Barta's bound for the XXZ model on a 14-site fragment of the square lattice

For 14 spins 1/2, H = Σ (SᵢˣSⱼˣ + SᵢʸSⱼʸ + 0.5 SᵢᶻSⱼᶻ) over 18 bonds: the path 9–10–…–13, 1–2, 1–3, 2–4, 3–4, 3–7, 4–8, 5–6, 5–9, 6–7, 6–10, 7–8, 7–11, 8–12, 12–14. Bound the lowest energy E with total Sᶻ = 0, and the step from E to the lowest energy with Sᶻ = 1.

Bounds are rounded outwards (lower ones down, upper ones up) unless marked “about”, and the stars' minima are rounded down. Errors and the step's range come from the printed bounds.

Rotating the sublattice {1,4,5,7,10,12} by π about z (Marshall) makes every exchange element −1/2, so E ≥ min Hψ/ψ for any ψ > 0 on the 3432 configurations with 7 spins down. If a counts antiparallel bonds, ψ = 1 has Hψ/ψ = 2.25 − 0.75a. As a is at most 17 and averages 18×2×7×7/(14×13) = 126/13, −10.5 ≤ E ≤ −5.019.

Take ψ = tᵃ with t = 1.19. Exchanging an antiparallel bond's spins adds −½t^(the change in a) to the diagonal energy. The worst configuration at each a:
a | configurations | down spins of the worst | Hψ/ψ
17 | 4 | {2,3,6,8,9,11,13} | −2 − ½(t⁻¹ + 2t⁻² + 6t⁻³ + 4t⁻⁴ + 4t⁻⁵) ≥ −6.743
16 | 6 | {2,3,6,8,9,11,12} | −1.75 − ½(2t + 4t⁻² + 6t⁻³ + 2t⁻⁴ + 2t⁻⁵) ≥ −7.051
15 | 32 | {2,3,5,7,8,10,12} | −1.5 − ½(1 + 5t⁻¹ + 3t⁻² + 4t⁻³ + 2t⁻⁴) ≥ −6.846
14 | 68 | {1,4,6,8,9,11,12} | −1.25 − ½(3t + 1 + 3t⁻¹ + 3t⁻² + 3t⁻³ + t⁻⁴) ≥ −6.995
13 | 144 | {1,4,5,8,10,11,13} | −1 − ½(2t + 2 + 7t⁻¹ + 2t⁻²) ≥ −6.838
12 | 336 | {1,4,5,8,10,11,12} | −0.75 − ½(2t³ + 2t + 2 + 4t⁻¹ + 2t⁻²) ≥ −7.012
11 | 556 | {1,4,5,8,9,11,12} | −0.5 − ½(2t³ + 4t + 2 + 2t⁻¹ + t⁻²) ≥ −6.759
10 | 688 | {2,4,5,8,10,11,12} | −0.25 − ½(t⁴ + 2t³ + t² + 2t + 1 + 2t⁻¹ + t⁻²) ≥ −6.530
9 | 656 | {2,4,5,8,9,11,12} | −½(t⁴ + 2t³ + t² + 4t + 1) ≥ −6.276
8 | 506 | {2,4,8…12} | 0.25 − ½(2t⁴ + 2t³ + 2t² + 2t) ≥ −6.047
7 | 268 | {3…8,13} | 0.5 − ½(t⁵ + t⁴ + 3t³ + t² + t) ≥ −5.527
6 | 116 | {3…9} | 0.75 − ½(2t⁵ + 2t³ + t² + t) ≥ −4.625
5 | 36 | {1…5,9,13} | 1 − ½(t⁵ + t⁴ + 3t³) ≥ −3.724
4 | 16 | {1,2,3,4,6,7,8} | 1.25 − ½(2t⁵ + t² + t) ≥ −2.440
So E ≥ −7.051. Raising t worsens the row a = 12, and lowering it a = 16. Numerically, those values of a hold 20% and 2.0% of the true state's weight.

For comparison, a star of d bonds with Sᶻ = m has its lowest level at −Δ/4 − ½√((d+1)²/4 + (Δ² − 1)m²) if |m| ≤ (d − 1)/2, where Δ = 0.5 is the zz coupling. Its polarized states, at Δd/4, lie higher. H is the sum of the stars of 2, 3 and 4 bonds around {1,4,5,7,10,12}, with the minima −0.125 − ½√(1.5² − 0.75×0.5²), −0.125 − 4/4 and −0.125 − ½√(2.5² − 0.75×0.5²), so E ≥ −2×0.844 − 2×1.125 − 2×1.357 = −6.652.

The eigenvector certifies −6.11798 ≤ E ≤ −6.11797. Barta's and Rayleigh's bounds, each optimized, with parameters counted after symmetry and errors relative to that upper end:
  tᵃ (1 parameter): −7.021 (15%) and −5.857 (4.3%)
  a factor per bond (9 parameters): −6.616 (8.1%) and −5.929 (3.1%)
  + pairs at distance 2 (22 parameters, 0.2 s): −6.361 (4.0%) and −6.090 (0.46%)
  + all pairs (36 parameters, 0.2 s): −6.301 (3.0%) and −6.1102 (0.13%)
Rayleigh's best t is about 1.297, and at its unrounded value Barta's bound is about −7.7.

With 6 spins down, such functions give [−6.221, −6.003]. So by them alone the step lies between −6.221 + 6.1102 = −0.1108 and −6.003 + 6.301 = 0.298, which doesn't even show its sign. That sector's eigenvector certifies [−6.01480, −6.01479], and the two eigenvectors narrow the difference to [0.10317, 0.10319].